Rabi model with a Stark term: bounds on ⟨σz⟩

A doublet (σz = ±1, σ₊ = σ₋† = |↑⟩⟨↓|) couples to an untruncated oscillator a. In units of a's quantum,
H = a†a + 0.1σz − 0.25σz a†a + 0.6(a + a†)(σ₊ + σ₋).
Enclose ⟨σz⟩ in the lowest of the states that H connects to |0,↓⟩ (no quanta).

Bounds are rounded outwards (lower ones down, upper ones up), and pivots are rounded down. Widths come from the printed numbers.

aσ₊ annihilates |0,↓⟩, and a†σ₊ and a†σ₋ alternately generate |0,↓⟩, |1,↑⟩, |2,↓⟩, |3,↑⟩, |4,↓⟩, …. In this chain d(n) = ⟨n|H|n⟩ and β(n) = ⟨n−1|H|n⟩², counting sites from 0.
|2j,↓⟩: d(2j) = 2j − 0.1 + 0.25(2j) = 2.5j − 0.1, β(2j) = 0.36(2j).
|2j+1,↑⟩: d(2j+1) = (2j+1) + 0.1 − 0.25(2j+1) = 1.5j + 0.85, β(2j+1) = 0.36(2j+1).
Thus d = −0.1, 0.85, 2.4, 2.35, 4.9, 3.85, 7.4, 5.35, … and β = 0, 0.36, 0.72, 1.08, 1.44, 1.8, 2.16, 2.52, ….

The lowest state is a trial state for H + εσz, whose lowest level therefore obeys E(ε) ≤ E(0) + ε⟨σz⟩. So E(0) is needed from above, and E(±ε) from below. The state ψ = (100, −59, 21, −8, 2) has Σψ² = 13990 and Σdψ² = −1000 + 2958.85 + 1058.4 + 150.4 + 19.6 = 3187.25, and the links subtract 2(5900√0.36 + 1239√0.72 + 168√1.08 + 16√1.44) ≥ 9570.2, so ⟨H⟩ ≤ (3187.25 − 9570.2)/13990 ≤ −0.4562. Its own value of σz, (−10000 + 3481 − 441 + 64 − 4)/13990 ≈ −0.493, is no bound.

For ε = 0.05, d(2j) = 2.5j − 0.15 and d(2j+1) = 1.5j + 0.9. For any weight q > 0, a link can lower the energy by at most qψ(n)² + (β/q)ψ(n−1)², by a completed square. So H ≥ diag R, with R(n) = d(n) − q(n) − β(n+1)/q(n+1) and q(0) = 0. The weights q(2j) = 0.64(2j) and q(2j+1) = 0.64(2j+1) give
R(2j) = 2.5j − 0.15 − 0.64(2j) − 0.5625 = 1.22j − 0.7125,
R(2j+1) = 1.5j + 0.9 − 0.64(2j+1) − 0.5625 = 0.22j − 0.3025.
Beyond site 4, R(n) ≥ R(5) = 0.1375 ≥ x = −0.4823, so there the pivots of H − x, eliminated inwards by p(n) = d(n) − x − β(n+1)/p(n+1), are at least q(n). From q(5) = 3.2, rounding down:
p(4): 5.3323 − 1.8/3.2 → 4.7698
p(3): 2.8823 − 1.44/4.7698 → 2.5804
p(2): 2.8323 − 1.08/2.5804 → 2.4137
p(1): 1.3823 − 0.72/2.4137 → 1.084
p(0): 0.3323 − 0.36/1.084 → 0.0001
All are positive, so E(0.05) ≥ −0.4823.

For ε = −0.05, d(2j) = 2.5j − 0.05 and d(2j+1) = 1.5j + 0.8. The same q gives R(2j) = 1.22j − 0.6125 and R(2j+1) = 0.22j − 0.4025. Beyond site 4, R(n) ≥ R(5) = 0.0375 ≥ x = −0.4337, and from q(5) = 3.2:
p(4): 5.3837 − 1.8/3.2 → 4.8212
p(3): 2.7337 − 1.44/4.8212 → 2.435
p(2): 2.8837 − 1.08/2.435 → 2.4401
p(1): 1.2337 − 0.72/2.4401 → 0.9386
p(0): 0.3837 − 0.36/0.9386 → 0.0001
So E(−0.05) ≥ −0.4337.

Hence ⟨σz⟩ ≥ (−0.4823 + 0.4562)/0.05 = −0.522 and ⟨σz⟩ ≤ (−0.4562 + 0.4337)/0.05 = −0.45. With more digits in the energies:
last site kept | ε | lower | upper | width/range of σz
2 | ±0.1 | −0.70 | −0.27 | 0.22
2 | ±0.01 | −2.05 | 1.07 | 1.6
2 | ±0.001 | −16.0 | 15.1 | 16
4 | ±0.1 | −0.54 | −0.42 | 0.060
4 | ±0.01 | −0.509 | −0.464 | 0.023
4 | ±0.001 | −0.66 | −0.32 | 0.17
9 | ±0.1 | −0.54 | −0.43 | 0.055
9 | ±0.01 | −0.492 | −0.481 | 0.0055
9 | ±0.001 | −0.4871 | −0.4860 | 5.5e-4

The curvature −E″(0) ≈ 1.1 adds about 1.1|ε| to the width at small ε, while errors in the energies are divided by |ε|. From the row with last site 9 and ε = ±0.001, −0.4871 ≤ ⟨σz⟩ ≤ −0.4860.